Casimir inequalities for a spin-(1, ½) Heisenberg strip with two sites and two triangles per cell

Each cell n ∈ ℤ has spins aₙ and bₙ of lengths 1 and ½ (ħ = 1), and

H = Σₙ [aₙ·bₙ + bₙ·aₙ₊₁ + aₙ·aₙ₊₁ + aₙ·aₙ₊₂].

Bound the ground-state energy per cell, e, in exact rationals by adding angular momenta.

Bounds and percentage ranges are rounded outwards (lower ends down, upper ends up), but a fraction's decimal after ≈ is rounded to the nearest. The gap and percentages come from the printed bounds.

Averaged over n, let x = ⟨aₙ·bₙ + bₙ·aₙ₊₁⟩/2, y = ⟨aₙ·aₙ₊₁⟩ and z = ⟨aₙ·aₙ₊₂⟩, so that e = 2x + y + z. A block here is two groups of spins, with one coupling inside each and one between them. The pairs in a group of total length A add up to [A(A + 1) − Σs(s + 1)]/2, and groups of lengths A ≥ B have a scalar product in [−B(A + 1), AB]. A block's lowest level, averaged over its images under the lattice's symmetries, is a linear inequality on the means, and a linear program combines these.

Single bonds give x ≥ −1, y ≥ −2 and z ≥ −2, so e ≥ −2 − 2 − 2 = −6.

Blocks of three spins:
- With a₁ + a₂ of length 0, 1 or 2, 4 b₁·(a₁ + a₂) + a₁·a₂ is at least 0 − 2 = −2, −4 − 1 = −5 or −6 + 1 = −5, so 8x + y ≥ −5 (the last optimum had −10).
- With a₁ + a₃ of length 0, 1 or 2, a₂·(a₁ + a₃) + 2 a₁·a₃ is at least 0 − 4 = −4, −2 − 2 = −4 or −3 + 2 = −1, so y + z ≥ −2 (was −4).
- a₃·(a₁ + a₅) ≥ −1×(2 + 1), so z ≥ −3/2 (was −2).
Then e = (1/4)(8x + y) + (3/4)(y + z) + (1/4)z ≥ −5/4 − 3/2 − 3/8 = −25/8 = −3.125. An optimal point is x = −9/16, y = −1/2, z = −3/2.

Blocks of four spins:
- a₃·(a₁ + b₂ + a₅) ≥ −1×(5/2 + 1), so x + 2z ≥ −7/2 (was −57/16).
- With a₂ + a₃ of length 0, 1 or 2, 2 (a₁ + a₄)·(a₂ + a₃) + 3 a₂·a₃ is at least 0 − 6 = −6, −6 − 3 = −9 or −12 + 3 = −9, so 7y + 4z ≥ −9 (was −19/2).
Then e = (25/116)(8x + y) + (8/29)(x + 2z) + (13/116)(7y + 4z) ≥ −125/116 − 28/29 − 117/116 = −177/58 ≈ −3.0517. An optimal point is x = −33/58, y = −13/29, z = −85/58.

Blocks of five spins:
- With a₂ + a₃ of length 0, 1 or 2, 4 (a₂ + a₃)·(a₁ + b₂ + a₄) + 7 a₂·a₃ is at least 0 − 14 = −14, −14 − 7 = −21 or −28 + 7 = −21, so 8x + 15y + 8z ≥ −21 (was −23).
- a₃·(a₁ + b₂ + b₃ + a₅) ≥ −1×(3 + 1), so x + z ≥ −2 (was −59/29).
Then e = (1/8)(8x + y) + (7/120)(8x + 15y + 8z) + (8/15)(x + z) ≥ −5/8 − 49/40 − 16/15 = −35/12 ≈ −2.9167. An optimal point is x = −7/12, y = −1/3, z = −17/12. Such blocks of six gain nothing in x, y and z alone.

Bring in the uncoupled p = ⟨aₙ·bₙ₊₁ + bₙ·aₙ₊₂⟩/2, q = ⟨aₙ·bₙ₊₂ + bₙ·aₙ₊₃⟩/2, r = ⟨aₙ·aₙ₊₃⟩ and t = ⟨aₙ·aₙ₊₄⟩, which must cancel in the end:
- With a₁ + a₂ + a₅ and b₂ + a₃ of lengths (0, ½), (0, 3/2), (1, ½), (1, 3/2), (2, ½), (2, 3/2), (3, ½) or (3, 3/2), 6 (b₂ + a₃)·(a₁ + a₂ + a₅) + a₁·a₂ + a₁·a₅ + a₂·a₅ + 16 b₂·a₃ is at least −19, 5, −24, −9, −25, −19, −25 or −25, so 22x + 7y + 12z + 6p + 6q + r + t ≥ −25.
- With a₁ + a₂ + b₂ + a₄ + a₅ of length ½, 3/2, 5/2, 7/2 or 9/2, 7 a₃·(a₁ + a₂ + b₂ + a₄ + a₅) + 2 (a₁·a₂ + a₁·b₂ + a₁·a₄ + a₁·a₅ + a₂·b₂ + a₂·a₄ + a₂·a₅ + b₂·a₄ + b₂·a₅ + a₄·a₅) is at least −15, −45/2, −49/2, −49/2 or −45/2, so 9x + 18y + 16z + 4p + 2q + 4r + 2t ≥ −49/2.
- With a₁ + a₂ + b₂ of length ½, 3/2 or 5/2, −5 a₅·(a₁ + a₂ + b₂) + 2 (a₁·a₂ + a₁·b₂ + a₂·b₂) is at least −5/2 − 4 = −13/2, −15/2 − 1 = −17/2 or −25/2 + 4 = −17/2, so 2x + 2y + 2p − 5q − 5r − 5t ≥ −17/2.
- With a₁ + b₁ of length ½ or 3/2, −3 a₄·(a₁ + b₁) + 2 a₁·b₁ is at least −3/2 − 2 = −7/2 or −9/2 + 1 = −7/2, so 2x − 3q − 3r ≥ −7/2.
- With a₁ + a₂ of length 0, 1 or 2, −4 b₃·(a₁ + a₂) + a₁·a₂ is at least 0 − 2 = −2, −2 − 1 = −3 or −4 + 1 = −3, so y − 4p − 4q ≥ −3.
- With a₁ + a₄ of length 0, 1 or 2, −4 b₂·(a₁ + a₄) + a₁·a₄ is at least 0 − 2 = −2, −2 − 1 = −3 or −4 + 1 = −3, so −8p + r ≥ −3.
Then e = (7535/89444)(8x + y) + (3851/89444)(22x + 7y + 12z + 6p + 6q + r + t) + (1351/44722)(9x + 18y + 16z + 4p + 2q + 4r + 2t) + (1851/89444)(2x + 2y + 2p − 5q − 5r − 5t) + (2933/89444)(2x − 3q − 3r) + (1307/44722)(y − 4p − 4q) + (3395/89444)(−8p + r) ≥ −37675/89444 − 96275/89444 − 66199/89444 − 31467/178888 − 20531/178888 − 3921/44722 − 10185/89444 = −244175/89444 ≈ −2.7299.

All two-group blocks of up to six among nine consecutive spins (ordered a₁, b₁, a₂, …), with 12 unknowns, give e ≥ −2.6554 from 11 inequalities, a separate certificate that is not printed. The uncoupled p, q, r and t were picked with hindsight, by trying subsets of the means in this program's certificate.

From above, take products of blocks in which two groups at full length are coupled to their least total spin. The projection theorem gives the moments, and a bond between blocks has their product. Periods of 1, 2, 3 and 4 cells were searched.
- Single spins, repeated every four cells: point a₁, a₂, b₃, b₄ up and b₁, b₂, a₃, a₄ down. Then x = (−6×1/2 + 2×1/2)/8 = −1/4, y = (2×1 − 2×1)/4 = 0 and z = −1, so e ≤ −3/2 = −1.5.
- Pairs, repeated every four cells: couple a₂ with b₂ to total spin ½, pointing up, so that ⟨a₂·b₂⟩ = −1, ⟨aᶻ₂⟩ = 2/3 and ⟨bᶻ₂⟩ = −1/6; likewise a₄ with b₄, pointing down; point a₁, b₃ up and b₁, a₃ down. Then x = (−2×1/2 − 2×1 − 2×1/3 + 2×1/6)/8 = −5/12, y = (2×2/3 − 2×2/3)/4 = 0 and z = (−2×1 − 2×4/9)/4 = −13/18, so e ≤ −14/9 ≈ −1.5556.
- Up to four spins, repeated every four cells: couple a₁ + b₂ (spin 3/2) with b₁ + a₃ (spin 3/2) to a singlet, so that, for example, ⟨a₁·a₃⟩ = −5/3, ⟨b₁·b₂⟩ = −5/12 and ⟨a₁·b₁⟩ = −5/6; couple a₂ + b₃ + b₄ (spin 2) with a₄ to total spin 1, pointing up, so that, for example, ⟨a₂·a₄⟩ = −3/2, ⟨b₃·a₄⟩ = −3/4, ⟨aᶻ₂⟩ = 3/4, ⟨bᶻ₃⟩ = 3/8 and ⟨aᶻ₄⟩ = −1/2. Then x = (−2×5/6 + 4×0 − 2×3/4)/8 = −19/48, y = 0 and z = (−5/3 − 3/2 + 0 − 3/8)/4 = −85/96, so e ≤ −161/96 ≈ −1.6771.

Numerically, weighted clusters of 10 spins certify e ≥ −2.458 (0.9 s for the best cluster tried), and a matrix-product state of bond dimension 32 certifies e ≤ −2.244 (1 s). The gap between the rational bounds −2.6554 (from all two-group blocks) and −161/96 is 0.978, about 44% of |e| ≈ 2.244. By the numerical bounds, the rational lower bound's own error is 20 to 43% of that gap.

The matrix-product state has x = −0.4866, y = −0.1306, z = −1.1411, p = 0.3446, q = 0.2467, r = 0.1741 and t = 0.6552 (uncertified). Its excess over −244175/89444, which includes its own error, is the sum of each inequality's slack times its multiplier:

inequality | slack | multiplier | product
8x + y ≥ −5 | 0.9766 | 7535/89444 | 0.0823
22x + 7y + 12z + 6p + 6q + r + t ≥ −25 | 4.0645 | 3851/89444 | 0.1750
9x + 18y + 16z + 4p + 2q + 4r + 2t ≥ −49/2 | 3.3908 | 1351/44722 | 0.1024
2x + 2y + 2p − 5q − 5r − 5t ≥ −17/2 | 2.5748 | 1851/89444 | 0.0533
2x − 3q − 3r ≥ −7/2 | 1.2644 | 2933/89444 | 0.0415
y − 4p − 4q ≥ −3 | 0.5042 | 1307/44722 | 0.0147
−8p + r ≥ −3 | 0.4173 | 3395/89444 | 0.0158

These products, from the rounded means, add up to 0.4850.

With coupling J on the z bonds, e = 2x + y + Jz. Keep to coupled pairs. Other blocks then matter too:
- (a₁ + b₁ + a₂)² ≥ 3/4 (spin ½ or more) puts its three pairs' sum at or above (3/4 − 2×2 − 3/4)/2, so 2x + y ≥ −2.

J | optimal x, y, z | e ≥
0 to 3/7 | −1/2, −1, −1/4 | −2 − (1/4)J
3/7 to 2 | −7/12, −1/3, −17/12 | −3/2 − (17/12)J
2 to 4 | −1/2, −1/3, −3/2 | −4/3 − (3/2)J